Extended Bose–Hubbard model on the zigzag chain at fixed chemical potential: moment bootstrap

Each site of the infinite zigzag chain (short bonds join i to i + 1, and long bonds i to i + 2) holds any number of bosons, n = b†b. A site has 2 short bonds and 2 long bonds.
H = −Σ_short (b_i†b_j + h.c.) − ¼ Σ_long (b_i†b_j + h.c.) + 2 Σ_short n_i n_j + ½ Σ_long n_i n_j + 6 Σ n_i(n_i − 1) − 10 Σ n_i.
Bound e, the lowest energy per site over all particle numbers.

Bounds and proved ranges are rounded outwards (lower ends down, upper ends up). Gaps come from the rounded bounds.

For a first lower bound, dropping (b_i − b_j)†(b_i − b_j) ≥ 0 and n_i n_j ≥ 0 from every bond leaves 6n(n − 1) − (25/2)n on each site. For n = 0, 1, 2, … this convex function starts 0, −25/2, −13, −3/2, 22, so e ≥ −13.

Trial states give the upper bounds −7.5657 from a mean-field product with ⟨n⟩ = 1.01 and |⟨b⟩| = 0.52; −7.8409 from a product of clusters of 4 sites; −7.7806, −7.9952, −7.9969 and −7.9970 from matrix-product states of bond dimension 2, 4, 8 and 12.

The bootstrap works with the moments of a large periodic lattice's ground state, which stays a ground state when averaged over the space group, complex conjugation and the global phase. Let 1 be a neighbour of site 0 across a short bond and 2 be a neighbour across a long bond, and average over the choices. Then
e = −10⟨n⟩ + 6⟨b†²b²⟩ − 2⟨b₀†b₁⟩ − ½⟨b₀†b₂⟩ + 2⟨n₀n₁⟩ + ½⟨n₀n₂⟩.
Minimizing this under constraints that the ground state obeys gives a lower bound. For any operators O, the matrix ⟨O†O′⟩ is positive (positivity), and ⟨[H, O]⟩ = 0 (stationarity). As no O can lower the energy, the matrix G(O, O′) = ½⟨O†[H, O′] + O′†[H, O]⟩ is positive too (stability). For example,
G(b, b) = 10⟨n⟩ − 12⟨b†²b²⟩ + 2⟨b₀†b₁⟩ + ½⟨b₀†b₂⟩ − 4⟨n₀n₁⟩ − ⟨n₀n₂⟩
G(b†, b†) = −10 + 19⟨n⟩ + 12⟨b†²b²⟩ − 2⟨b₀†b₁⟩ − ½⟨b₀†b₂⟩ + 4⟨n₀n₁⟩ + ⟨n₀n₂⟩
G(n, n) = 2⟨b₀†b₁⟩ + ½⟨b₀†b₂⟩
G(b², b²) = 8⟨b†²b²⟩ − 24⟨b†³b³⟩ + 4⟨b₀†²b₀b₁⟩ + ⟨b₀†²b₀b₂⟩ − 8⟨b₀†²b₁†b₀²b₁⟩ − 2⟨b₀†²b₂†b₀²b₂⟩
G(b†b², b†b²) = −2⟨b†²b²⟩ − 26⟨b†³b³⟩ − 12⟨b†⁴b⁴⟩ + 4⟨b₀†²b₀b₁⟩ + ⟨b₀†²b₀b₂⟩ − 4⟨b₀†²b₁†b₀²b₁⟩ − ⟨b₀†²b₂†b₀²b₂⟩ + 2⟨b₀†³b₀²b₁⟩ + ½⟨b₀†³b₀²b₂⟩ − 4⟨b₀†³b₁†b₀³b₁⟩ − ⟨b₀†³b₂†b₀³b₂⟩
G(b†², b†²) = −16 + 132⟨n⟩ + 136⟨b†²b²⟩ + 24⟨b†³b³⟩ − 8⟨b₀†b₁⟩ − 2⟨b₀†b₂⟩ + 32⟨n₀n₁⟩ + 8⟨n₀n₂⟩ − 4⟨b₀†²b₀b₁⟩ − ⟨b₀†²b₀b₂⟩ + 8⟨b₀†²b₁†b₀²b₁⟩ + 2⟨b₀†²b₂†b₀²b₂⟩
G(b, b†b²) = −2⟨b†²b²⟩ − 12⟨b†³b³⟩ + 2⟨b₀†²b₀b₁⟩ + ½⟨b₀†²b₀b₂⟩ − 4⟨b₀†²b₁†b₀²b₁⟩ − ⟨b₀†²b₂†b₀²b₂⟩

The first rung is positivity for the operators 1, b₀², b₀³, and b, b† and n on site 0 and its 4 neighbours. Later rungs add stationarity and stability, which grow with the moments in use, and these groups of operators with their adjoints (not counting any that the first rung has):
hops (8 operators): b_i†b_j, n_j on bonds at site 0
far (48 operators): b within seven steps
two-step (20 operators): b_i†b_k for two-step paths that contain site 0, other than the hops
cubics (42 operators): b_i, n_i b_i, n_i b_j, b_i†b_j² on the hops' bonds
pairs (17 operators): b_i², b_i b_j there
quartics (25 operators): b_i†²b_i², b_i†²b_i b_j, n_i n_j there
integers: ⟨O†(n₀ − m)(n₀ − m − 1)O′⟩ is positive, for m = 0…3 and O of degree 2 or less
Each dual certificate is checked in interval arithmetic. Its residual is controlled by a priori bounds ⟨b†ᵏbᵏ⟩ ≤ 2.1, 2.2, 1.4, 0.57, … for k = 1, 2, …, which follow from G(bᵏ, bᵏ) ≥ 0.

Each row keeps the earlier constraints. Where there was a choice, the first column shows the gap that each candidate would leave, and the best was taken. Gaps to −7.9970 are relative to the size of the best trial state's hopping energy, which is 1.05.
gap if added | added | moments | largest matrix | e ≥ | gap | seconds (other candidates excluded)
– | first rung | 11 | 6 | −10.0662 | 197% | 0.02
– | stationarity and stability | 29 | 6 | −10.0662 | 197% | 0.02
hops 26%, far 197%, two-step 45%, cubics 30%, pairs 197%, quartics 191%, integers 170% | hops | 116 | 14 | −8.2654 | 26% | 0.06
far 26%, two-step 17%, cubics 16%, pairs 18%, quartics 11%, integers 26% | quartics | 272 | 39 | −8.1131 | 11% | 0.2
far 11%, two-step 7.4%, cubics 9.1%, pairs 11%, integers 9.6% | two-step | 399 | 59 | −8.0751 | 7.4% | 0.3
far 7.4%, cubics 5.4%, pairs 6.2%, integers 5.9% | cubics | 775 | 59 | −8.0542 | 5.4% | 1
far 3.5%, pairs 5.4%, integers 5.2% | far | 2027 | 59 | −8.0335 | 3.5% | 12
pairs 3.4%, integers 3.1% | integers | 2043 | 59 | −8.0292 | 3.1% | 14
– | pairs | 2044 | 59 | −8.0281 | 3.0% | 13
The last rung has 166 stationarity equations. Its gap is 14% without stability, 5.6% without hops, 5.4% without cubics, 5.1% without quartics, 5.0% without far, 4.5% without two-step, 3.4% without integers, 3.1% without stationarity and 3.1% without pairs.

Some optimal moments of the first and last rungs follow. They are uncertified, and quantities at an optimum use their unrounded values. Extremizing a moment on the last rung, with the energy held below the best trial state's, proves a range for it. A dash marks a first-rung moment that isn't in e, or a range that wasn't calculated.
moment | first rung | last rung | proved range
⟨n⟩ | 1.088 | 1.008 | 0.975 to 1.046
⟨b†²b²⟩ | 0.10 | 0.13 | 0.09 to 0.21
⟨b₀†b₁⟩ | 1.09 | 0.50 | 0.42 to 0.59
⟨b₀†b₂⟩ | 1.088 | 0.348 | –
⟨n₀n₁⟩ | 1.184 | 0.967 | –
⟨b†³b³⟩ | – | 0.003 | –
At the last optimum, G(b, b†b²)² ≤ G(b, b) G(b†b², b†b²) reads 0.0848² ≤ 4.79 × 0.546. The bounds leave open whether the density is exactly 1. In all, −8.0281 ≤ e ≤ −7.9970. Fitted to the last rung's moments, the operator A ≈ b₀ + 1.25n₀b₀ − 0.55 Σ_short b_j + 0.59 Σ_long b_j − 0.036n₀ Σ_short b_j − 0.07n₀ Σ_long b_j − 2.22 Σ_short n_j b_j + 0.66 Σ_long n_j b_j has ⟨A†A⟩ = 0.0073 before rounding, against 1.0 for its first term alone, so its square is a nearly tight constraint.

With stationarity, stability, hops, quartics and two-step added, at other chemical potentials:
coefficient of Σ n | e ≥ | trial state's e | ⟨n⟩
−4 | −2.82 | −2.63 | 0.52 to 0.85
−7 | −5.27 | −5.01 | 0.72 to 1.02
−13 | −11.27 | −11.09 | 1.00 to 1.31
−16 | −15.04 | −14.82 | 1.18 to 1.52